Effective mass along ∇y from the ground state's density, in a monoclinic lattice with space group P2₁/m

In the infinite continuum, H = −∇² + (∇²√ρ)/√ρ has ground state √ρ, where

ρ = 1 + 0.1 C₁ − 0.35 C₂ + 0.25 C₃
C₁ = cos x
C₂ = sin x sin y
C₃ = cos z

The coordinates are the phases of the reciprocal basis vectors, in which ∇² = ∂x² + 0.5∂x∂z + 0.75∂y² + 2∂z². For small k along ∇y the lowest band is φ|k|². Bound φ = m/m*, which is also a mean-field condensate's superfluid fraction at this density.

Bounds are rounded outwards (lower ones down, upper ones up). Percentages come from the printed numbers.

For periodic u, the state √ρ exp(iκ(y + u)) has energy κ²J, where J = ⟨ρ|∇(y + u)|²⟩ is a mean over the cell. The best u is exact to order κ², so φ = min J/0.75. Subdividing the cell proves 0.38 ≤ ρ ≤ 1.62, so φ ≥ 0.38. By Cauchy–Schwarz, any conserved current also gives a lower bound. A uniform one gives φ ≥ 1/⟨1/ρ⟩ ≥ 0.92, and straight streamlines (Leggett) the mean of each line's harmonic mean, φ ≥ 0.96. At fixed y, ρ averages to 1, so no u(y) improves on φ ≤ 1.

Any u has a residual r = ∇·ρ∇(y + u), and correcting it would lower J by exactly ⟨r (−∇·ρ∇)⁻¹ r⟩. Replacing ρ there by its extremes puts the minimum between J − R/0.38 and J − R/1.62, where R = ⟨r (−∇²)⁻¹ r⟩. These six waves are needed, with −∇²f = tf:

wave | t | mean square
f₁ = sin x cos y | 1.75 | 1/4
f₂ = sin 2y | 3 | 1/2
f₃ = sin(x − z) cos y | 3.25 | 1/4
f₄ = sin(x + z) cos y | 4.25 | 1/4
f₅ = sin 2x cos y | 4.75 | 1/4
f₆ = cos 2x sin 2y | 7 | 1/4

∇y·∇C₁ = 0, ∇y·∇C₂ = 0.75 f₁ and ∇y·∇C₃ = 0. So u = 0 has r = −0.2625 f₁ and R = 0.2625²×(1/4)/1.75 ≈ 0.009844, giving 0.965 ≤ φ ≤ 0.992. Next vary u in f₁.

−∇·(C₁∇f₁) = (11/8) f₅
−∇·(C₂∇f₁) = (3/8) f₂ − (7/8) f₆
−∇·(C₃∇f₁) = (3/4) f₃ + f₄

With coefficient c₁, J = 0.75 + 0.13125 c₁ + 0.4375 c₁². Near its minimum, u = −0.15 f₁ has J ≈ 0.740156 and
r = −0.0196875 f₂ + 0.028125 f₃ + 0.0375 f₄ + 0.020625 f₅ + 0.0459375 f₆.
Then R ≈ 0.000306 (its largest parts being 27% from f₄, 25% from f₆ and 21% from f₂), so 0.98580 ≤ φ ≤ 0.98663. The best u has the symmetry of ∇y·∇ρ, and all such waves up to a cutoff give:

symmetrized waves in u | J/0.75 ≤ | φ ≥ | φ ≤ | width/(1 − φ) | time
1 with t ≤ 1.75 | 0.98688 | 0.98580 | 0.98663 | 6.1% | 1 ms
3 with t ≤ 3 | 0.98679 | 0.98592 | 0.98659 | 4.9% | 1 ms
7 with t ≤ 4.75 | 0.98656 | 0.98624 | 0.98649 | 1.8% | 5 ms
18 with t ≤ 8.75 | 0.986435 | 0.986409 | 0.986429 | 0.15% | 1 ms
43 with t ≤ 14.75 | 0.9864249 | 0.9864211 | 0.9864240 | 0.021% | 2 ms
95 with t ≤ 25.5 | 0.98642315 | 0.98642305 | 0.98642313 | 0.00059% | 6 ms

So 1.01376373 ≤ m*/m ≤ 1.01376383. Second order in ρ − 1 gives 1 − 0.009844/0.75, which is provably too high, by about 3.3% of 1 − φ. Along ∇x, φ lies in [0.9756, 0.9757], so that direction is heavier. Along ∇z, φ lies in [0.9667, 0.9668], so that direction is heavier.

Changing the modulation gives:

ρ | second order | certified φ
1 + 0.05 C₁ − 0.175 C₂ + 0.125 C₃ | 0.9967 | [0.9966, 0.9967]
1 − 0.35 C₂ + 0.25 C₃ | 0.9869 | [0.9864, 0.9865]
1 + 0.1 C₁ + 0.25 C₃ | 1 | 1
1 + 0.1 C₁ − 0.35 C₂ | 0.9869 | [0.9866, 0.9867]